Anisotropic two-photon Rabi model with a Kerr term: lowest level of a sector

A doublet (σz = ±1, σ₊ = σ₋† = |↑⟩⟨↓|) couples to an untruncated oscillator a. In units of a's quantum,
H = a†a + 0.25σz + 0.1a†²a² + 0.4(a²σ₊ + a†²σ₋) + 0.2(a†²σ₊ + a²σ₋).
Enclose the lowest energy E among the states that H connects to |0,↓⟩ (no quanta).

Bounds are rounded outwards (lower ones down, upper ones up). Gaps, misses and percentage errors come from the printed numbers.

a²σ₊ annihilates |0,↓⟩, and a†²σ₊ and a†²σ₋ alternately generate |0,↓⟩, |2,↑⟩, |4,↓⟩, |6,↑⟩, |8,↓⟩, …. In this chain d(n) = ⟨n|H|n⟩ and β(n) = ⟨n−1|H|n⟩², counting sites from 0.
|4j,↓⟩: d(2j) = 4j − 0.25 + 0.1(4j)(4j−1) = 1.6j² + 3.6j − 0.25, β(2j) = 0.16(4j)(4j−1).
|4j+2,↑⟩: d(2j+1) = (4j+2) + 0.25 + 0.1(4j+2)(4j+1) = 1.6j² + 5.2j + 2.45, β(2j+1) = 0.04(4j+2)(4j+1).
Thus d = −0.25, 2.45, 4.95, 9.25, 13.35, 19.25, 24.95, 32.45, … and β = 0, 0.08, 1.92, 1.2, 8.96, 3.6, 21.12, 7.28, ….

For any weight q > 0, a link can lower the energy by at most qψ(n)² + (β/q)ψ(n−1)², by a completed square. So H ≥ diag R, with R(n) = d(n) − q(n) − β(n+1)/q(n+1) and q(0) = 0. The weights q(2j) = 4j and q(2j+1) = 4j+2 give
R(2j) = 1.6j² + 3.6j − 0.25 − 4j − 0.04(4j+1) = 1.6j² − 0.56j − 0.29,
R(2j+1) = 1.6j² + 5.2j + 2.45 − (4j+2) − 0.16(4j+3) = 1.6j² + 0.56j − 0.03.
So R = −0.29, −0.03, 0.75, 2.13, 4.99, … and E ≥ R(0) = −0.29.

Now keep sites 0 to 3 exact. For the tail, q(2j) = 1.25(4j) and q(2j+1) = 1.25(4j+2) give
R(2j) = 1.6j² + 3.6j − 0.25 − 1.25(4j) − 0.032(4j+1) = 1.6j² − 1.528j − 0.282,
R(2j+1) = 1.6j² + 5.2j + 2.45 − 1.25(4j+2) − 0.128(4j+3) = 1.6j² − 0.312j − 0.434.
Beyond site 3, R(n) ≥ R(4) = 3.062 ≥ x = −0.2841, so there the pivots of H − x, eliminated inwards by p(n) = d(n) − x − β(n+1)/p(n+1), are at least q(n). From q(4) = 10, rounding down:
p(3): 9.5341 − 8.96/10 → 8.6381
p(2): 5.2341 − 1.2/8.6381 → 5.0951
p(1): 2.7341 − 1.92/5.0951 → 2.3572
p(0): 0.0341 − 0.08/2.3572 → 0.0001
All are positive, so E ≥ −0.2841. The state ψ = (200, −24, 7, −1) has Σψ² = 40626 and Σdψ² = −10000 + 1411.2 + 242.55 + 9.25 = −8337, and the links subtract 2(4800√0.08 + 168√1.92 + 7√1.2) ≥ 3196.2, so ⟨H⟩ ≤ (−8337 − 3196.2)/40626 ≤ −0.2838.

The coupling lowers the level by S = d(0) − E ≈ 0.0339. Each row is a separate certificate, whose pivots keep more digits than the worked ones.
last site kept | lower (pivots) | upper (chain cut there) | gap/S | time
1 | −0.2841 | −0.2793 | 0.14 | 3 ms
2 | −0.28397 | −0.28379 | 0.0053 | 4 ms
3 | −0.283940 | −0.283926 | 4.1e-4 | 4 ms
4 | −0.28393631 | −0.28393607 | 7.1e-6 | 3 ms
5 | −0.283936232 | −0.283936219 | 3.8e-7 | 5 ms

The bound −0.29 misses by 18% of S, of which 79% is ⟨R⟩ − R(0) and 21% the dropped squares. Uncertified, ⟨a†a⟩ ≈ 0.0326 and ⟨σz⟩ ≈ −0.972.

Second-order perturbation theory about site 0 gives −0.25 − 0.08/2.7 ≈ −0.27963, which is too high by 13% of S. Fourth order adds (0.08/2.7²)(0.08/2.7 − 1.92/5.2) ≈ −0.00373, and the sum, −0.28336, is too high by 1.7% of S. Without the odd links (rotating-wave approximation) the lowest level is the unpaired |0,↓⟩, at −0.25, which is too high by 100% of S.

With the couplings scaled by λ, new round weights, and the miss and S taken from each row's upper bound:
λ | bound from the least R | E | its miss/S
0.25 | −0.252000 | [−0.251867, −0.251866] | 7.2%
0.5 | −0.258000 | [−0.257649, −0.257648] | 4.6%
1.5 | −0.35000 | [−0.34363, −0.34362] | 6.8%
2 | −0.650 | [−0.492, −0.491] | 66%
3 | −2.85 | [−1.84, −1.83] | 65%